A wire with eight sharp bends

A hard-walled strip of width 1 has mitred corners. Its centre line comes from infinity, turns 105° left at A, runs 1.5, turns 90° right at B, runs 2.5, turns 135° left at C, runs 3.5, turns 135° right at D, runs 2, turns 45° left at E, runs 3, turns 45° left at F, runs 3, turns 90° right at G, runs 2, turns 75° left at H, and goes on for ever. Bound the eigenvalues λₙ of −∇² below the continuum's edge π².

Bounds are rounded outwards (lower ones down, upper ones up), and the sector's radius is rounded down. Gaps and binding energies come from the printed numbers.

A 45° sector of radius 2.613 fits into the outer corner at C, out to the inner corner. The first zero of J₄ is below 7.589, so λ₁ ≤ (7.589/2.613)² ≤ 8.436, which is already below the edge.

Let the two leads start 1/4 beyond the first and last inner corners. Cut each lead off. A hard wall at the cut raises the levels. A Robin wall with the coefficient κ = √(t − ε), where t is that lead's threshold, can only lower any level that lies below the energy ε. With ε at the edge, finite elements (Lehmann–Goerisch from below, Ritz from above) bracket the count:

lead kept, in widths | Robin levels ≥ | hard levels ≤ | count | time
0 | 6.848, 7.092, 7.991, 8.890, 9.679, 10.01 | 6.852, 7.097, 8.887, 9.166, 9.956 | 4 to 5 | 1.2 s
1/2 | 6.849, 7.093, 8.258, 8.995, 9.714, 10.00 | 6.852, 7.096, 8.518, 9.106, 9.937 | 4 to 5 | 1.1 s
3/2 | 6.849, 7.094, 8.364, 9.043, 9.751, 10.00 | 6.852, 7.096, 8.391, 9.063, 9.881 | 4 to 5 | 1.2 s

Putting ε at each level gives the lower bounds below, and trial tails that decay at the rate κ give the upper ones. Binding is the edge minus the upper bound.

n | κ | lower | upper | binding/edge | gap/binding
1 | 1.737 | 6.85047 | 6.85079 | 30.6% | 0.011%
2 | 1.665 | 7.09492 | 7.09529 | 28.1% | 0.013%
3 | 1.22 | 8.3761 | 8.3783 | 15.1% | 0.15%
4 | 0.9031 | 9.05283 | 9.05353 | 8.27% | 0.086%
5 | 0.2767 | 9.79266 | 9.79292 | 0.78% | 0.34%

So exactly five levels lie below the edge, and the hard walls miss one. By the same method, a lone bend has its lowest level in [9.8208, 9.8210] at 45°, [9.5159, 9.5166] at 75°, [9.1690, 9.1702] at 90°, [8.6429, 8.6454] at 105° and [6.9769, 6.9784] at 135°. So by the upper bounds λ₁ binds 1.04 times as strongly as the sharpest bend alone. The table gives the trial probabilities (uncertified).

n | AB | BC | CD | DE | EF | FG | GH | both ends
1 | 0.3% | 24.8% | 52.0% | 22.6% | 0.3% | <0.1% | <0.1% | <0.1%
2 | 0.4% | 26.0% | 45.6% | 27.5% | 0.4% | <0.1% | <0.1% | 0.1%
3 | 50.7% | 11.3% | 1.4% | <0.1% | <0.1% | <0.1% | <0.1% | 36.6%
4 | <0.1% | <0.1% | <0.1% | <0.1% | 0.4% | 37.5% | 51.0% | 11.1%
5 | <0.1% | <0.1% | 0.1% | 0.4% | 12.6% | 23.6% | 12.4% | 50.9%